Bounds on ground-state correlations in the Kondo–Heisenberg model on the triangular tube at n = 1

Spin-½ electrons move on an infinite one-dimensional lattice with sites A, B and C in each cell. Each site i also has a localized spin ½, labelled i′. Each cell's bonds, with the far end's cell offset in brackets, are of two types:
  α (legs): A–A(1), B–B(1), C–C(1), with t = 1, J′ = 2
  β (rungs): A–B, A–C, B–C, with t = 1.5, J′ = 4.5
Each site has four bonds.

  H = Σ_bonds [−t T_ij + J′ S_i′·S_j′] + Σ_sites J_K S_i·S_i′,

with T_ij = Σ_σ (c†_iσ c_jσ + h.c.), n_i = n_i↑ + n_i↓ and S_i the spin at i. Here J_K = 2. There is n = 1 electron per site, and e is the ground-state energy per site. What can be proved about ⟨S(A0)·S(A0′)⟩ and ⟨d(A0)⟩, with d_i = n_i↑ n_i↓, and about other local means, in any ground state averaged over the translations and point symmetries of H? Sites are named by position, so B1 is site B of cell 1.

Bounds and proved ranges are rounded outwards (lower ends down, upper ends up), and a tiny safety margin can shift even round values. Percentages and ratios come from the printed numbers.

Averaging also over spin rotations changes none of the means bounded here. The state's expectation values (moments) have the given density, and obey four more kinds of constraint. Minimizing and maximizing a mean over all symmetric moments that do so is a semidefinite program, whose dual certifies the range.

Positivity: ⟨O†O⟩ ≥ 0 for every O on one bond, and for all linear combinations of the following. Operators are taken from windows: those of radius 0 to 2, counted in bonds, around the site A0 hold 1, 5 and 11 sites. The largest supplies c_i; {b_i, S_i′ c_i}. That of radius 1 supplies S_i; {n_i, n_i², S_i S_i′}; c_i c_i; c†_i c_j; c_i c_j; ñ_i c_j; S_i c_j; c†_i c_j c_j; S_i S_j; S_i c_l. Here a pair i, j is a bond; l is two bonds from i; ñ_i = n_i − 1; b_iσ = (2n_i,−σ − 1)c_iσ. Adjoints and all spin components are included, and an index may be primed. These involve 815 moments and give e ≥ −4.295.

Energy: a ground state lies below every trial state. Uncorrelated sites, filled at random so as to minimize just the on-site terms, have energy −1.5. A Fermi sea among frozen local spins (hardly any net spin) gives e ≤ −3.202. Matrix-product states of bond dimension 16, 40 and 100 give e ≤ −3.373, −3.606 and −3.728. So the moments' energy is held below −3.728.

Stationarity: ⟨[H, O]⟩ = 0 for every number-conserving O. A search among O of low degree gave 13 independent equations with no new moments, raising the bound to −4.290.

Stability: the state is a ground state of H − μN for some chemical potential μ, so ⟨O†[H − μN, O]⟩ ≥ 0. This is imposed for linear combinations of one-site operators from the window of radius 1. Since μ is unknown, they have to conserve N. For Hermitian O it is the sum rule ⟨[O, [H, O]]⟩ ≥ 0, and with X_ij = Σ_σ (c†_iσ c_jσ + h.c.) n_i,−σ:
  O = n(A0) gives 3⟨T(A0,B0)⟩ + 2⟨T(A0,A1)⟩ ≥ 0;
  O = d(A0) gives 3⟨X(A0,B0)⟩ + 2⟨X(A0,A1)⟩ ≥ 0;
  O = Sᶻ(A0) gives −(4/3)⟨S(A0)·S(A0′)⟩ + 0.75⟨T(A0,B0)⟩ + 0.5⟨T(A0,A1)⟩ ≥ 0.

The table has the proved ranges as constraints are added, and then as some are weakened again.
constraints | ⟨S(A0)·S(A0′)⟩ | ⟨d(A0)⟩ | seconds
single bonds and energy | −0.697 to 0.248 | 0.000 to 0.501 | 0.2
positivity and energy | −0.508 to 0.114 | 0.052 to 0.406 | 7
+ stationarity | −0.431 to 0.085 | 0.100 to 0.352 | 8
+ stability | −0.431 to 0.085 | 0.100 to 0.352 | 9
all four, with the mean-field ceiling −3.202 | −0.527 to 0.142 | 0.053 to 0.403 | 8
no energy ceiling | −0.595 to 0.172 | 0.002 to 0.501 | 6
no energy ceiling and no stability | −0.633 to 0.250 | 0.000 to 0.501 | 5
For ⟨S(A0)·S(A0′)⟩, stationarity narrows the range by 17%. With no ceiling it is 1.5 times as wide, and there stability cuts 13% of the range. For ⟨d(A0)⟩, stationarity narrows the range by 29%. With no ceiling it is 2.0 times as wide.

With all constraints, and P_ij = c†_i↑ c†_i↓ c_j↓ c_j↑ + h.c., the proved ranges are these, beside uncertified values.
mean | bonds apart | proved range | best trial state | mean field
⟨d(A0)⟩ | 0 | 0.100 to 0.352 | 0.235 | 0.243
⟨T(A0,B0)⟩ | 1 | 0.156 to 0.999 | 0.966 | 0.974
⟨T(A0,A1)⟩ | 1 | −0.001 to 1.294 | 0.499 | 0.596
⟨T(B0,A1)⟩ | 2 | −0.581 to 0.182 | −0.244 | −0.290
⟨S(A0)·S(A0′)⟩ | 0 | −0.431 to 0.085 | −0.107 | −0.041
⟨S(A0′)·S(B0′)⟩ | 1 | −0.251 to −0.091 | −0.230 | −0.125
⟨S(A0′)·S(A1′)⟩ | 1 | −0.500 to −0.049 | −0.266 | −0.250
⟨S(A0)·S(B0)⟩ | 1 | −0.224 to 0.098 | −0.099 | −0.092
⟨S(A0)·S(A1)⟩ | 1 | −0.328 to 0.125 | −0.037 | −0.040
⟨S(B0)·S(A1)⟩ | 2 | −0.236 to 0.141 | −0.007 | −0.004
⟨S(A0)·S(A2)⟩ | 2 | −0.418 to 0.186 | −0.007 | −0.009
⟨n(A0) n(B0)⟩ | 1 | 0.682 to 1.374 | 0.864 | 0.881
⟨n(A0) n(A1)⟩ | 1 | 0.426 to 1.480 | 0.959 | 0.956
⟨n(B0) n(A1)⟩ | 2 | 0.498 to 1.477 | 0.983 | 0.989
⟨P(A0,A1)⟩ | 1 | −0.384 to 0.453 | 0.030 | 0.044
⟨P(A0,B0)⟩ | 1 | −0.192 to 0.393 | 0.121 | 0.119

The sign of the spin correlation is antiferromagnetic for ⟨S(A0′)·S(B0′)⟩ and ⟨S(A0′)·S(A1′)⟩, and left open for ⟨S(A0)·S(A0′)⟩, ⟨S(A0)·S(B0)⟩, ⟨S(A0)·S(A1)⟩, ⟨S(B0)·S(A1)⟩ and ⟨S(A0)·S(A2)⟩. The ranges exclude none of the mean-field values. The energy itself is known to 25% of the 2.228 gained over the uncorrelated sites: −4.290 ≤ e ≤ −3.728.